Weighted clusters for the spin-1/2 Heisenberg model on the triangle-decorated Shastry–Sutherland lattice, J = (0.2, 1, 0.6, 0.5, 0.3)

Spins 1/2 sit on the infinite Shastry–Sutherland lattice with an extra site joined to both ends of every bond. Its 2D cell has 14 sites (A1 to A4, B1 to B8, C1, C2), and A2(0,1) is A2 shifted by (0,1) cells. Each cell's 30 bonds form five symmetry classes:
class 1, J₁ = 0.2: A1–A2, A1–A2(0,1), A1–A3, A1–A3(−1,0), A2–A4, A2–A4(−1,0), A3–A4, A3–A4(0,1) (original bonds, making a connected net)
class 2, J₂ = 1: A1–B2, A1–B3, A2–B1, A2–B5, A3–B7, A3–B8, A4–B4(1,0), A4–B6 (making three-site paths)
class 3, J₃ = 0.6: A1–B5, A1–B8, A2–B3(0,−1), A2–B4, A3–B2(1,0), A3–B6(0,1), A4–B1, A4–B7 (making three-site paths)
class 4, J₄ = 0.5: A1–A4(−1,1), A2–A3 (original bonds, making dimers)
class 5, J₅ = 0.3: A1–C2, A2–C1, A3–C1, A4–C2(1,−1) (making three-site paths)
H = Σ J Sᵢ·Sⱼ counts each bond once, with ħ = 1. Bound the ground-state energy per site, e.

Bounds are rounded outwards (lower ones down, upper ones up). Gaps and percentages come from the printed numbers.

Let c₁, c₂, c₃, c₄, c₅ be the means of ⟨S·S⟩ over each class. Then e = (4/35)c₁ + (4/7)c₂ + (12/35)c₃ + (1/14)c₄ + (3/35)c₅. Adding angular momenta shows 2c₂ ≥ −1 on a two-arm star (A1, B2, B3), 2c₂ + 2c₃ ≥ −3/2 on a four-arm star (A1, B2, B3, B5, B8), 2c₂ + c₄ + c₅ ≥ −3/2 on a four-arm star (A1, B2, B3, C2, A4(−1,1)), 2c₂ + 2c₃ + c₅ ≥ −7/4 on a five-arm star (A1, B2, B3, B5, B8, C2) and c₁ + c₂ + c₃ ≥ −3/4 on a triangle (A1, A2, B5). Multiplying by 3/70, 0.1, 1/14, 1/70 and 4/35 and summing gives e ≥ −0.4108.

Any state bounds e from above. These repeat a unit along the given cell vectors, perhaps with commuting or disjoint gates on top, so that interval arithmetic can evaluate them on the infinite lattice.
optimized unit | repeated by | e ≤
28 unentangled spins | (1,0) (0,2) | −0.2046
14 spins with 30 commuting gates exp(−iθSᶻSᶻ), one a bond, in local axes | (1,0) (0,1) | −0.3219
one 14-site cluster | (1,0) (0,1) | −0.3244
one 14-site cluster joined by three 4-site gates | (1,0) (0,1) | −0.3326

For Anderson's cluster bound, spread one cell's total couplings, 1.6 for c₁, 8 for c₂, 4.8 for c₃, 1 for c₄ and 1.2 for c₅, over the matching terms in a cluster, to make an operator W. Averaged over its symmetry copies, ⟨W⟩ = 14e in the ground state, so e ≥ λ/14 for its lowest eigenvalue λ. The weights can be tuned, and other terms added with weights that cancel over equivalent places, since neither changes that average. These are six of 48 clusters tried with tuned weights, each the best trade-off of bound and simplicity in its size range, except V, picked as a weaker contrast:
I, A1 with six of its ten neighbours: A1, C2, A4(−1,1), A2(0,1), A3(−1,0), B2, B3
II, A1 with eight of its ten neighbours: A1, C2, A4(−1,1), A2(0,1), A3(−1,0), B2, B3, B5, B8
III, A1 with its ten neighbours: A1, C2, A4(−1,1), A2(0,1), A3(−1,0), B2, B3, A2, A3, B5, B8
IV, a class-5 bond with its nine neighbours and two further sites: A1, C2, A4(−1,1), A2(0,1), A3(−1,0), B2, B3, A2, A3, B5, B8, B5(0,1), B8(−1,0)
V, C1 with its two neighbours and ten further sites: C1, A2, A3, A1, A4, B1, B5, B7, B8, A1(1,0), A1(0,−1), A4(−1,0), A4(0,1)
VI, A1 with its ten neighbours and three further sites: A1, C2, A4(−1,1), A2(0,1), A3(−1,0), A2, A3, C1, B2, B3, B5, B8, B1(0,1), B7(−1,0)

The table has certified lower bounds on e, with the number of free weights in brackets. The gap is from a row's best bound to the best trial state's energy, relative to that energy's magnitude, 0.3326.
cluster | sites | bonds by class | equal weights | tuned weights | added pair terms | added four-site terms | gap | seconds
I | 7 | 4+2+2+1+2 | −0.4661 | −0.4145 (2) | none free | −0.4088 (5) | 23% | <0.1
II | 9 | 4+2+4+1+2 | −0.4093 | −0.3497 (3) | none free | −0.3496 (6) | 5.1% | 0.1
III | 11 | 6+4+4+2+2 | −0.4636 | −0.3446 (6) | −0.3407 (7) | −0.3398 (13) | 2.2% | 0.5
IV | 13 | 6+6+4+2+2 | −0.4458 | −0.3442 (7) | −0.3397 (11) | not run | 2.1% | 3
V | 13 | 8+4+4+3+2 | −0.4510 | −0.3905 (2) | none free | not run | 17% | 0.6
VI | 14 | 6+6+4+2+4 | −0.4352 | −0.3441 (8) | −0.3391 (16) | not run | 2.0% | 5
On VI, tuned weights close 89% of the gap from −0.4352 and added pair terms 4.9%. The 11 sites of III beat the 13 of V by 0.0507.

Number the sites of III from 1 to 11. Each row's terms share its weight evenly.
for | terms | equal weight | mean in a ground state of that W | tuned weight
c₁ | 1–4, 1–5 | 8/15 | 0.204 | 0.62
c₁ | 1–8, 1–9 | 8/15 | 0.087 | 1.24
c₁ | 3–4, 3–5 | 8/15 | −0.238 | −0.26
c₂ | 1–6, 1–7 | 4 | −0.444 | 7.29
c₂ | 8–10, 9–11 | 4 | −0.734 | 0.71
c₃ | 1–10, 1–11 | 2.4 | −0.101 | 4.2
c₃ | 4–7, 5–6 | 2.4 | −0.488 | 0.6
c₄ | 1–3 | 0.5 | −0.139 | 0.98
c₄ | 8–9 | 0.5 | −0.029 | 0.02
c₅ | 1–2 | 0.6 | 0.073 | 0.98
c₅ | 2–3 | 0.6 | −0.591 | 0.22
Equal weights let c₂ be −0.734 on 8–10 but −0.444 on the equivalent 1–6. Tuning gives these two terms the weights 0.36 and 3.6, and both means become −0.448 in a mixture of the tuned W's lowest states. For total Sᶻ = 3/2, 5/2, 7/2, 9/2, 11/2, W's lowest levels are −4.8245, −4.8245, −4.8245, −4.8182, 4.1500, and no other sector goes below the least of them. With these rounded weights, interval Cholesky factorization proves W ≥ −4.8246, so e ≥ −0.3447. The table's −0.3446 comes from a separate certificate, with the weights tuned to seven decimals.

That optimum still tells apart operators that the lattice makes equivalent. Added terms equalize the set below.
added terms | mean beforehand | weight
S·S on 3–6, 3–7 | 0.072 | 0.5
S·S on 8–11, 9–10 | −0.096 | −0.5
The eleven earlier weights are now 1.21, 0.342, 0.048, 7.487, 0.513, 3.996, 0.804, 1.018, −0.018, 1.05, 0.15. With this rounding, W ≥ −4.7693, so e ≥ −0.3407, a gain of 0.004.

The best lower bound is the table's entry for VI with added pair terms, whose certificate isn't printed. So −0.3391 ≤ e ≤ −0.3326, which is 0.1280 to 0.1345 below the unentangled state's −0.2046.
uncertified mean | optimum of cluster VI | best trial state | difference × coefficient in e
c₁ | 0.0978 | 0.1003 | 0.0003
c₂ | −0.4487 | −0.4508 | −0.0012
c₃ | −0.2246 | −0.2147 | 0.0034
c₄ | −0.0342 | 0.0599 | 0.0067
c₅ | −0.1680 | −0.2001 | −0.0028
The last column adds up to 0.0064, which differs from cluster VI's gap of 0.0065 owing to rounding.

Retuning cluster IV, without added terms, at other values of J₃ gives these bounds, beside some of its uncertified means:
J₃ | e ≥ | c₃
0 | −0.3087 | 0.14
0.2 | −0.3059 | −0.09
0.4 | −0.3206 | −0.17
0.8 | −0.3756 | −0.31
1 | −0.4140 | −0.36
1.4 | −0.5053 | −0.43
Used as a trial state at another J₃, the original ground state has energy e + ((4/7)c₃)(J₃ − 0.6), which can't be below that row's bound. Since e ≤ −0.3326, J₃ = 1 gives c₃ ≥ (−0.4140 + 0.3326)/(8/35) ≥ −0.357 and J₃ = 0.2 gives c₃ ≤ (−0.3059 + 0.3326)/(−8/35) ≤ −0.116.